Bazley's bounds for two electrons on a sphere

Two electrons on the surface of a sphere in ℝ³ have H = −½(∇₁² + ∇₂²) + V, with V = 1/r along the chord r, for unit radius. For a radius of 1 bohr the energy is E hartree. E is the second level of symmetry ¹D°, whose states are functions of r times (x₁y₂ − x₂y₁)(z₁ − z₂) + (x₁z₂ − x₂z₁)(y₁ − y₂).

Bounds are rounded outwards (lower ones down, upper ones up). Gaps and other percentages come from the printed numbers.

Write the state as f(r) times the free state with orbital momenta 1 and 2. On f, H = 4 + K + V, and means ⟨…⟩ have the weight r⁵(4 − r²) on [0, 2]. Here Krᵏ = ¼k(k + 8) rᵏ − k(k + 4) rᵏ⁻², so Kr² = −12 + 5r² and Kr⁴ = −32r² + 12r⁴. ⟨Krᵏ⟩ = 0 and ⟨r⟩ = 32/21 give ⟨r⁻¹⟩ = 24/35, ⟨r²⟩ = 12/5, ⟨r³⟩ = 128/33, ⟨r⁴⟩ = 32/5, ⟨r⁵⟩ = 1536/143, ⟨r⁶⟩ = 128/7, ⟨r⁷⟩ = 2048/65, ⟨r⁸⟩ = 384/7 and ⟨r⁹⟩ = 8192/85.

K has eigenfunctions f₀ = 1, f₁ = 1 − (5/12)r² and f₂ = 1 − r² + (7/32)r⁴, at 0, 5 and 12, and ⟨f₁²⟩ = ⟨1 − (5/6)r² + (25/144)r⁴⟩ = 1 − 2 + 10/9 = 1/9 and ⟨f₂²⟩ = ⟨1 − 2r² + (23/16)r⁴ − (7/16)r⁶ + (49/1024)r⁸⟩ = 1 − 24/5 + 46/5 − 8 + 21/8 = 1/40. If P projects on the first n, Schwarz's inequality gives Bazley's V ≥ P(PV⁻¹P)⁻¹P. K plus this smaller operator is an n × n matrix with all other levels untouched, so its levels are lower bounds. V⁻¹ = r needs
⟨f₀|r|f₀⟩ = ⟨r⟩ = 32/21
⟨f₀|r|f₁⟩ = ⟨r − (5/12)r³⟩ = 32/21 − 160/99 = −64/693
⟨f₁|r|f₁⟩ = ⟨r − (5/6)r³ + (25/144)r⁵⟩ = 32/21 − 320/99 + 800/429 = 128/819
⟨f₀|r|f₂⟩ = ⟨r − r³ + (7/32)r⁵⟩ = 32/21 − 128/33 + 336/143 = −16/3003
⟨f₁|r|f₂⟩ = ⟨r − (17/12)r³ + (61/96)r⁵ − (35/384)r⁷⟩ = 32/21 − 544/99 + 976/143 − 112/39 = −160/9009
⟨f₂|r|f₂⟩ = ⟨r − 2r³ + (23/16)r⁵ − (7/16)r⁷ + (49/1024)r⁹⟩ = 32/21 − 256/33 + 2208/143 − 896/65 + 392/85 = 2888/85085.
Normalized, V⁻¹ ≈ [[1.524, −0.2771, −0.03370], [−0.2771, 1.407, −0.3370], [−0.03370, −0.3370, 1.358]], which is inverted before rounding.
For n = 2, inverting and adding K gives [[0.681, 0.134], [0.134, 5.737]], with second eigenvalue 3.209 + √(2.528² + 0.134²) ≈ 5.741 < 12, so E − 4 ≥ 5.740.
For n = 3, inverting and adding K gives [[0.6843, 0.1476, 0.0536], [0.1476, 5.7877, 0.1992], [0.0536, 0.1992, 12.7873]], with second eigenvalue 5.786 < 21, so E − 4 ≥ 5.786.

From above, ⟨1/r − (5/12)r⟩ = 24/35 − 40/63 = 16/315 and ⟨1/r − (5/6)r + (25/144)r³⟩ = 24/35 − 80/63 + 200/297 = 928/10395 give the Ritz matrix [[0.686, 0.152], [0.152, 5.803]], with second eigenvalue 3.2445 + √(2.5585² + 0.152²) ≈ 5.808. Here are the bounds on E − 4, with gaps relative to V's shift of this level, about 0.799.
n | lower | upper | gap
2 | 5.740 | 5.808 | 8.5%
3 | 5.786 | 5.800 | 1.8%
4 | 5.7946 | 5.7991 | 0.56%
8 | 5.79859 | 5.79885 | 0.033%
16 | 5.798827 | 5.798840 | 0.0016%
32 | 5.79883879 | 5.79883926 | 5.9×10⁻⁵%
The last step divides the gap by 0.0016/(5.9×10⁻⁵) ≈ 27 ≈ 2^4.8, and 98% of the rest is the lower bound's, measured from the middle of the final enclosure. Even functions miss the cusp f′(0)/f(0) = 1/5. Inner projections and Rayleigh–Ritz on 6 powers of r, odd ones included (30 ms), give 5.7988392516 ≤ E − 4 ≤ 5.7988392542. Altogether 9.7988392516 ≤ E ≤ 9.7988392542.